An exciton in a polarizable monolayer in a magnetic field

The Rytova–Keldysh attraction with screening length r₀ = 1 is v = ∫₀^∞ e^(−t) dt/√(r² + t²). In excitonic units the relative motion in the continuum plane has H = −½∇² + V, with V = −v + 0.0002r² for equal masses and zero pseudomomentum in a field B = 0.04. Enclose E, the third level with angular momentum m = 0.

Bounds are rounded outwards (lower ones down, upper ones up), and coefficients so as to lower each tangent and raise the parabola. Gaps and percentages come from the printed numbers.

Near 0, v ≈ ln(1.123/r) + r, and far out v ≈ 1/r − 1/r³. Since V ≥ −1/r, the Coulomb level with two nodes, n = 5/2, gives E ≥ −1²/(2·2.5²) = −2/25. V is convex in 1/r, so it lies above its tangent at r = 6, 0.0149 − 1.024/r. Hence E ≥ 0.0149 − 1.024²/(2·2.5²) ≥ −0.069. V is concave in r², so it lies below the parabola −0.1143 + 0.0004239r² that touches at r = 13. Its frequency is ω = √0.0008478, so E ≤ −0.1143 + 5ω ≤ 0.0313.

Some values, each from the unrounded v:
r | r·v | V | tangent | parabola
0.3 | 0.470 | −1.57 | −3.40 | −0.114
1 | 0.755 | −0.754 | −1.01 | −0.114
3 | 0.930 | −0.308 | −0.326 | −0.110
5 | 0.968 | −0.189 | −0.190 | −0.104
8 | 0.986 | −0.110 | −0.113 | −0.0872
10 | 0.991 | −0.0791 | −0.0875 | −0.0719
20 | 0.998 | 0.0301 | −0.0363 | 0.0553
30 | 0.999 | 0.147 | −0.0192 | 0.267
50 | 1.00 | 0.480 | −0.00558 | 0.945

Temple's E ≥ ⟨H⟩ − variance/(ρ − ⟨H⟩) needs a floor ρ under all but three levels of m = 0. The tangent at r = 9.5, with n = 7/2, gives 0.0521 − 1.314²/(2·3.5²) ≥ −0.0184. Counting nodes in a staircase below V gives ρ = 0.0276.

Lehmann's and Ritz's bounds from (1 + αr)exp(−αr), with a geometric sequence of α chosen afresh in each row. The moments (uncertified) are Ritz's, and the variance is that of the mixture with the highest Temple bound. Gaps are relative to the last ⟨v⟩.
functions | first α | ratio | ⟨r⟩ | ⟨v⟩ | variance | lower | upper | gap/⟨v⟩ | seconds, given the α
3 | 0.33 | 1.3 | 11.7 | 0.119 | 8.1e-4 | −0.043 | −0.026 | 0.12 | 0.06
4 | 0.3 | 1.2 | 10.2 | 0.139 | 9.3e-4 | −0.042 | −0.029 | 0.094 | 0.04
5 | 0.4 | 1.2 | 10.4 | 0.138 | 5.1e-4 | −0.0338 | −0.0289 | 0.035 | 0.05
7 | 0.4 | 1.3 | 10.3 | 0.138 | 1.6e-4 | −0.0314 | −0.0294 | 0.014 | 0.06
10 | 0.3 | 1.3 | 10.2 | 0.139 | 8.3e-5 | −0.03036 | −0.02971 | 0.0047 | 0.09
14 | 0.3 | 1.3 | 10.2 | 0.139 | 2.2e-5 | −0.02984 | −0.02972 | 8.6e-4 | 0.1
19 | 0.4 | 1.2 | 10.2 | 0.139 | 2.9e-6 | −0.029778 | −0.029737 | 2.9e-4 | 0.2

So −0.029778 ≤ E ≤ −0.029737. Half of the variance comes from r < 0.82 with three functions, and from r < 0.024 with 19. Relative to ⟨v⟩, the earlier lower bounds fall short of the best upper one by 36% (Coulomb) and 28% (tangent).

Some low levels:
m, level | tangent | parabola | lower | upper
0, 1 | −0.716 | −0.333 | −0.54910 | −0.54909
1, 1 | −0.1849 | −0.1112 | −0.16959 | −0.16957
0, 2 | −0.1849 | −0.0401 | −0.12629 | −0.12622
2, 1 | −0.069 | −0.0401 | −0.06257 | −0.06256
1, 2 | −0.069 | 0.0002 | −0.04934 | −0.04932
0, 3 | −0.069 | 0.0313 | −0.02978 | −0.02973
So 2p lies at least 0.0432 below 2s.